Ground state of 15 particles with the Coulomb repulsion 1/r on a cone

15 identical classical particles lie on the cone z = 4ρ, ρ ≤ 1 (ρ is the distance from the z axis). Each of the 105 pairs adds v = 1/r, with r the straight-line distance. Enclose the lowest energy E₀ over all configurations.

Bounds, including the cost of any other n, are rounded outwards (lower ones down, upper ones up). Gaps come from the printed bounds, and shares of the gap are rounded so that they add up.

The tangent in r² at r = 3.11 gives v ≥ 0.48231 − 0.016623r² (rounded outwards). All points lie in a ball of squared radius 289/64, so Σ_pairs r² ≤ 65025/64, and E₀ ≥ 33.7. A regular 15-gon at ρ = 1 has the distances 0.416, 0.813, 1.176, 1.486, 1.732, 1.902, 1.989. Unrounded, they give v = 2.405, 1.229, 0.8507, 0.6728, 0.5774, 0.5257, 0.5028, so E₀ ≤ 101.5.

The best of 600 numerical descents (point group C1), with its particles grouped by place on the meridian, and with distances and energies from the unrounded positions:
particles | ρ | z | azimuths φ (°) | nearest r | Σv within
1 | 0 | 0 | – | 0.533 | 0
1 | 0.129 | 0.517 | 344 | 0.533 | 0
1 | 0.265 | 1.06 | 169 | 0.67 | 0
1 | 0.405 | 1.621 | 33 | 0.839 | 0
1 | 0.479 | 1.916 | 246 | 0.898 | 0
3 | 0.68 to 0.71 | 2.71 to 2.85 | 79 186 322 | 1.13 to 1.19 | 2.491
7 | 1 | 4 | 0 51 102 153 206 257 308 | 0.86 | 16.135
Pairs between rows add 43.148. The total, verified and rounded up, gives E₀ ≤ 61.774.

Let K(x, x′) = Σ_m K_m(s, s′) cos m(φ − φ′), s being the place on the meridian. If each K_m is a positive semidefinite form in a few functions of s, then Σ_ij K, with i = j included, is a sum of squares. Subtracting it and sharing the one-body terms among the pairs gives E₀ ≥ 105 min [v − 2K(x, x′) + W(x) + W(x′)] with W = −K(x, x)/14. With functions adapted to the trial configuration above, a semidefinite program picks K at sampled positions, and the minimum is then bounded rigorously on small cells that cover all positions. Its dual, the relaxed optimum, is a pair distribution that no configuration need have. The table gives its (uncertified) particle count and mean z in zones cut midway between the rows above. Gaps are relative to 15a|v′(a)| = 17.4, with a = 0.862 the median nearest distance.
functions for m = 0, 1, … | relaxed optimum | lower bound | gap | seconds
5 2 | 2.38 at ≈0, 0.01 at 0.43, 0.67 at 1.03, 1.54 at 1.44, 0.29 at 2.03, 1.07 at 2.54, 9.04 at 3.95 | 54.67 | 41% | 6.6
7 3 2 1 | 1.61 at ≈0, 0.3 at 0.66, 1.64 at 1, 0.32 at 1.7, 1.73 at 2.14, 1.53 at 2.74, 7.87 at 3.99 | 59.57 | 13% | 6.9
10 6 4 3 1 | 1.27 at ≈0, 1.24 at 0.7, 0.38 at 1.08, 1.38 at 1.59, 0.4 at 1.97, 2.7 at 2.65, 7.63 at 3.99 | 61.158 | 3.5% | 7.3
13 10 7 5 4 2 1 1 | 1.02 at ≈0, 1 at 0.53, 1.01 at 1.09, 1.17 at 1.67, 0.49 at 1.89, 2.89 at 2.69, 7.42 at 4 | 61.617 | 0.90% | 15
13 12 12 10 8 7 5 4 2 1 1 | 1.01 at ≈0, 1 at 0.53, 0.99 at 1.09, 1.08 at 1.65, 0.59 at 1.85, 2.92 at 2.69, 7.41 at 4 | 61.631 | 0.82% | 20

A harmonic costs nothing on a thin ring where its own sum vanishes. On the trial's largest row, the unrounded angles give Σ_ij cos m(φ − φ′) = 0.0003, 0.002, 0.003, 0.01, 0.01, 0.01, 48.89, 0.02, 0.04, 0.03 for m = 1 to 10. Of the best kernel's gap of 0.143 (with shares from unrounded values), 33% is the trial's Σ_ij K, led by m = 0 (25%) and m = 2 (4%). Passing from sampled positions to whole cells loses 49%, and the rest is pairs above the minimum.

The number n of particles with z < 3.375 is 8 in the trial and 7.59 in the best kernel's relaxed optimum. Once n is fixed, pairs with two, one or no particles there can have separate minima. For n = 8 a new kernel gives 28 × 0.597956 + 56 × 0.59702 + 21 × 0.55002 ≥ 61.726. One more kernel is made for n = 0 to 7 together and one for n = 9 to 15 together (37 s in all), and each n takes the best bound from any kernel, the earlier ones included:
n | E, at least
0 to 5 | 62.843
6 | 62.307
7 | 61.809
8 | 61.726
9 | 62.300
10 | 63.061
11 to 15 | 63.835
Every ground state thus has n = 8, and any other n costs at least 0.035 more. In all, 61.726 ≤ E₀ ≤ 61.774, a gap of 0.28% against the tangent's 161%.